Beyond T2 with three-electron density matrices: singlet m-benzyne (C₆H₄) with C5–H3 at 2.2 Å, (8e, 8o)

The model geometry, chosen for the singlet, is planar C2v, with these bond lengths in Å: C1–C2, C2–C3 1.35; C1–C6, C3–C4 1.36; C4–C5, C5–C6 1.39; C2–H1 1.07; C4–H2, C6–H4 1.08; C5–H3 1.08. Angles: C3–C4–C5 114°, C6–C5–C4 112°, H2–C4–C5 124°. From there C5–H3 is set to 2.2 Å, the pieces moving rigidly. H is the Coulomb Hamiltonian of 8 electrons in the 8 natural orbitals of a ¹A₁ CASSCF/6-31G solution, with 16 inner orbitals (9 a₁, 1 a₂, 1 b₁, 5 b₂) kept full. This finite model is defined by its integrals in double precision, and its lower bounds say nothing about the continuum.

Orbitals (C2v labels; main atomic weights):
1 (a₁): σ(C4–C5, C5–C6); C5 2s 45%, C4/C6 2p 39%
2 (b₂): σ(C4–C5, C5–C6); C5 2p 47%, C4/C6 2p 39%
3 (b₁): π(C4–C5, C5–C6); C4/C6 2p 46%, C5 2p 46%
4 (a₁): σ(C5–H3); H3 1s 50%, C5 2p 38%
5 (a₁): σ*(C5–H3); H3 1s 49%, C5 2p 37%
6 (b₁): π*(C4–C5, C5–C6); C5 2p 52%, C4/C6 2p 35%
7 (b₂): σ*(C4–C5, C5–C6); C5 2p 45%, C4/C6 2p 25%
8 (a₁): σ*(C4–C5, C5–C6); C5 2s 32%, C4/C6 2p 29%, C4/C6 2s 20%

The determinant Φ with occupations |22220000⟩ lies at −229.0529 hartree. E is H's lowest singlet eigenvalue, in millihartree (mEh) from there, and −E will be called the correlation energy. How much of the gap that the two-electron conditions leave do the four three-electron conditions close, and which of them matter?

Energy bounds are rounded outwards (lower ones down, upper ones up). The gaps and percentages that follow come from the printed numbers, except the last sentence's shares, which are rounded to add up to 100%.

⟨H⟩ is linear in the one- and two-electron density matrices (the moments), so its minimum under conditions that every state obeys is a lower bound, here certified in interval arithmetic. The minimizing moments are called the optimum. With annihilators a, occupations n = a†a and their total N, ⟨B†B⟩ ≥ 0 for any linear combination B of monomials aa (D), a†a† (Q) or a†a (G). For aaa (T1) or a†aa (T2), the three-electron terms cancel in ⟨B†B + BB†⟩ ≥ 0. The moments are spin-invariant, and obey the sum rules ⟨X(N − 8)⟩ = ⟨XS_z⟩ = 0 for X = 1 or a†a.

Full CI (492 ¹A₁ functions) gives a state Ψ with the leading weights |22220000⟩ 0.822, |22202000⟩ 0.135, |22020200⟩ 0.0093, |22111100⟩ 0.0060, |21120110⟩ 0.0052, |12120101⟩ 0.0039. Ψ proves E ≤ −145.5545 and is numerically exact, so a lower bound's gap to that is its own slack. With two-electron moments alone:
conditions | E ≥ | gap | gap over −E | seconds
DQG | −161.86 | 16.3055 | 11% | 0.2
DQG+T1 | −150.66 | 5.1055 | 3.5% | 0.4
DQG+T1+T2 | −146.057 | 0.5025 | 0.35% | 2.3

T1 and T2 each ask only that a sum of two squares be positive. With three-electron moments as further unknowns, each square can be held positive alone: ⟨B†B⟩ ≥ 0 for B of type aaa (D3) and a†a†a† (Q3), which add up to T1, and a†aa (E3) and a†a†a (F3), which add up to T2. The sum rules, now also with X = a†a†aa, tie the 56 electron triples to the 28 pairs. The unknowns grow from 352 to 4,488, and the new conditions are matrices of these sizes, by spatial symmetry.
operators | a₁ | a₂ | b₁ | b₂
D3, Q3, spin 1/2 | 52 | 32 | 42 | 42
D3, Q3, spin 3/2 | 12 | 16 | 14 | 14
E3, F3, spin 1/2 | 160 | 96 | 128 | 128
E3, F3, spin 3/2 | 64 | 48 | 56 | 56

Each line below adds some of them to DQG+T1+T2. An eigenvalue is the least value of a condition's mean square over B with coefficients of norm 1, and the last column has those below −10⁻⁵ of the conditions left out, at the optimum found. That optimum is uncertified. Its three-electron moments do not enter ⟨H⟩ and need not be unique, so one violated inequality can sometimes be mended at no cost, even where the whole condition cannot.
added | E ≥ | gap over −E | share of the DQG+T1+T2 gap closed | seconds | eigenvalues
D3 and Q3 | −146.057 | 0.35% | 0% | 71 | E3 −0.0035, F3 −0.0036
E3 | −145.758 | 0.14% | 60% | 58 | D3 −0.00004, Q3 −0.00067, F3 −0.0011
F3 | −145.7432 | 0.13% | 62% | 59 | D3 −0.0011, Q3 −0.00002, E3 −0.0017
E3 and F3 | −145.6111 | 0.039% | 89% | 69 | D3 −0.00002, Q3 −0.00001
all four | −145.6101 | 0.038% | 89% | 76 | –

With D3 and Q3, the optimum violates F3, for example on orbitals 2 [σ(C4–C5, C5–C6)], 3 [π(C4–C5, C5–C6)], 5 [σ*(C5–H3)], 6 [π*(C4–C5, C5–C6)] and 7 [σ*(C4–C5, C5–C6)]. Take B₁ = a†₃↑a†₅↑a₆↑, B₂ = a†₃↓a†₅↑a₆↓, B₃ = a†₂↑a†₅↑a₇↑ and B₄ = a†₂↓a†₅↑a₇↓.
rounded mean of | Ψ | optimum
B₁†B₁ = (1−n₃↑)(1−n₅↑)n₆↑ = n₆↑ − n₃↑n₆↑ − n₅↑n₆↑ + n₃↑n₅↑n₆↑ | 0.0158 | 0.0167
B₂†B₂ = (1−n₃↓)(1−n₅↑)n₆↓ | 0.0139 | 0.0147
B₃†B₃ = (1−n₂↑)(1−n₅↑)n₇↑ | 0.0064 | 0.0069
B₄†B₄ = (1−n₂↓)(1−n₅↑)n₇↓ | 0.0059 | 0.0062
B₁†B₂ = −(1−n₅↑)a†₃↓a†₆↑a₆↓a₃↑ | 0.0038 | 0.0044
B₁†B₃ = −(1−n₅↑)a†₂↑a†₆↑a₇↑a₃↑ | −0.0081 | −0.0092
B₁†B₄ = −(1−n₅↑)a†₂↓a†₆↑a₇↓a₃↑ | −0.0053 | −0.0064
B₂†B₃ = −(1−n₅↑)a†₂↑a†₆↓a₇↑a₃↓ | −0.0051 | −0.0060
B₂†B₄ = −(1−n₅↑)a†₂↓a†₆↓a₇↓a₃↓ | −0.0072 | −0.0085
B₃†B₄ = −(1−n₅↑)a†₂↓a†₇↑a₇↓a₂↑ | 0.0031 | 0.0034
For B = 2B₁ + 2B₂ + 3B₃ + 3B₄, the last column gives ⟨B†B⟩ = 4×0.0167 + 4×0.0147 + 9×0.0069 + 9×0.0062 + 8×0.0044 − 12×0.0092 − 12×0.0064 − 12×0.0060 − 12×0.0085 + 18×0.0034 = −0.0213, against 0.0073 in Ψ. T2 lets this pass, because the optimum's ⟨BB†⟩ is about 3.7, which makes up for it. Imposing this 4×4 block alone gains next to nothing.

With E3, the optimum violates F3, for example on orbitals 2 [σ(C4–C5, C5–C6)], 3 [π(C4–C5, C5–C6)], 6 [π*(C4–C5, C5–C6)] and 7 [σ*(C4–C5, C5–C6)]. Take B₁ = a†₆↑a†₇↑a₃↓ and B₂ = a†₂↑a†₃↑a₃↓.
rounded mean of | Ψ | optimum
B₁†B₁ = n₃↓(1−n₆↑)(1−n₇↑) = n₃↓ − n₃↓n₆↑ − n₃↓n₇↑ + n₃↓n₆↑n₇↑ | 0.96515 | 0.96488
B₂†B₂ = (1−n₂↑)(1−n₃↑)n₃↓ | 0.00102 | 0.00083
B₁†B₂ = n₃↓a†₂↑a†₃↑a₇↑a₆↑ | −0.03025 | −0.03032
In the last column the cross term's size exceeds the Cauchy–Schwarz limit √(0.96488×0.00083) = 0.02830. For B = B₁ + 26B₂, ⟨B†B⟩ = 0.96488 + 676×0.00083 − 52×0.03032 = −0.05068, against 0.08167 in Ψ. T2 lets this pass, because the optimum's ⟨BB†⟩ is about 4.9, which makes up for it. Imposing this 2×2 block alone gains next to nothing.

With F3, the optimum violates E3, for example on orbitals 3 [π(C4–C5, C5–C6)], 4 [σ(C5–H3)], 5 [σ*(C5–H3)], 6 [π*(C4–C5, C5–C6)] and 7 [σ*(C4–C5, C5–C6)]. Take B₁ = a†₆↓a₄↓a₄↑, B₂ = a†₆↓a₅↓a₅↑ and B₃ = a†₃↓a₇↓a₇↑.
rounded mean of | Ψ | optimum
B₁†B₁ = n₄↑n₄↓(1−n₆↓) = n₄↑n₄↓ − n₄↑n₄↓n₆↓ | 0.8353 | 0.8350
B₂†B₂ = n₅↑n₅↓(1−n₆↓) | 0.1377 | 0.1377
B₃†B₃ = (1−n₃↓)n₇↑n₇↓ | 0.0002 | 0.0002
B₁†B₂ = (1−n₆↓)a†₄↑a†₄↓a₅↓a₅↑ | −0.3382 | −0.3382
B₁†B₃ = a†₄↑a†₄↓a₆↓a†₃↓a₇↓a₇↑ = −a†₃↓a†₄↑a†₄↓a₇↓a₇↑a₆↓ | 0.0002 | 0.0000
B₂†B₃ = a†₅↑a†₅↓a₆↓a†₃↓a₇↓a₇↑ = −a†₃↓a†₅↑a†₅↓a₇↓a₇↑a₆↓ | −0.0001 | −0.0012
For B = 2B₁ + 5B₂ + 6B₃, the last column gives ⟨B†B⟩ = 4×0.8350 + 25×0.1377 + 36×0.0002 − 20×0.3382 + 24×0.0000 − 60×0.0012 = −0.0463, against 0.0257 in Ψ. T2 lets this pass, because the optimum's ⟨BB†⟩ is about 35, which makes up for it. Imposing this 3×3 block alone gives E ≥ −145.7427, closing 0.3% of the gap of that rung.

The optima can be compared with Ψ. In this selection, n with no arrow counts both spins, and S is an orbital's spin.
rounded mean of | Ψ | all four | DQG+T1+T2 | DQG
n₁ | 1.983 | 1.983 | 1.983 | 1.977
n₂ | 1.980 | 1.980 | 1.980 | 1.976
n₃ | 1.958 | 1.958 | 1.957 | 1.946
n₄ | 1.710 | 1.710 | 1.710 | 1.707
n₅ | 0.291 | 0.291 | 0.291 | 0.298
n₆ | 0.044 | 0.044 | 0.045 | 0.052
n₇ | 0.018 | 0.018 | 0.019 | 0.023
n₈ | 0.015 | 0.015 | 0.016 | 0.021
a†₅↑a†₅↓a₄↓a₄↑ | −0.345 | −0.345 | −0.344 | −0.349
a†₆↑a†₆↓a₃↓a₃↑ | −0.105 | −0.105 | −0.106 | −0.118
a†₇↑a†₇↓a₂↓a₂↑ | −0.051 | −0.051 | −0.052 | −0.054
S₃·S₆ | −0.007 | −0.007 | −0.007 | −0.007
S₂·S₇ | −0.006 | −0.006 | −0.006 | −0.006

So −145.6101 ≤ E ≤ −145.5545. The three-electron conditions divide the gap by about 0.5025/0.0556 = 9.0, for 33 times the run time. What is left is the sum of the certificate's squares in Ψ. In the one found, before rounding, F3 holds 51%, E3 holds 45% and the others 4%.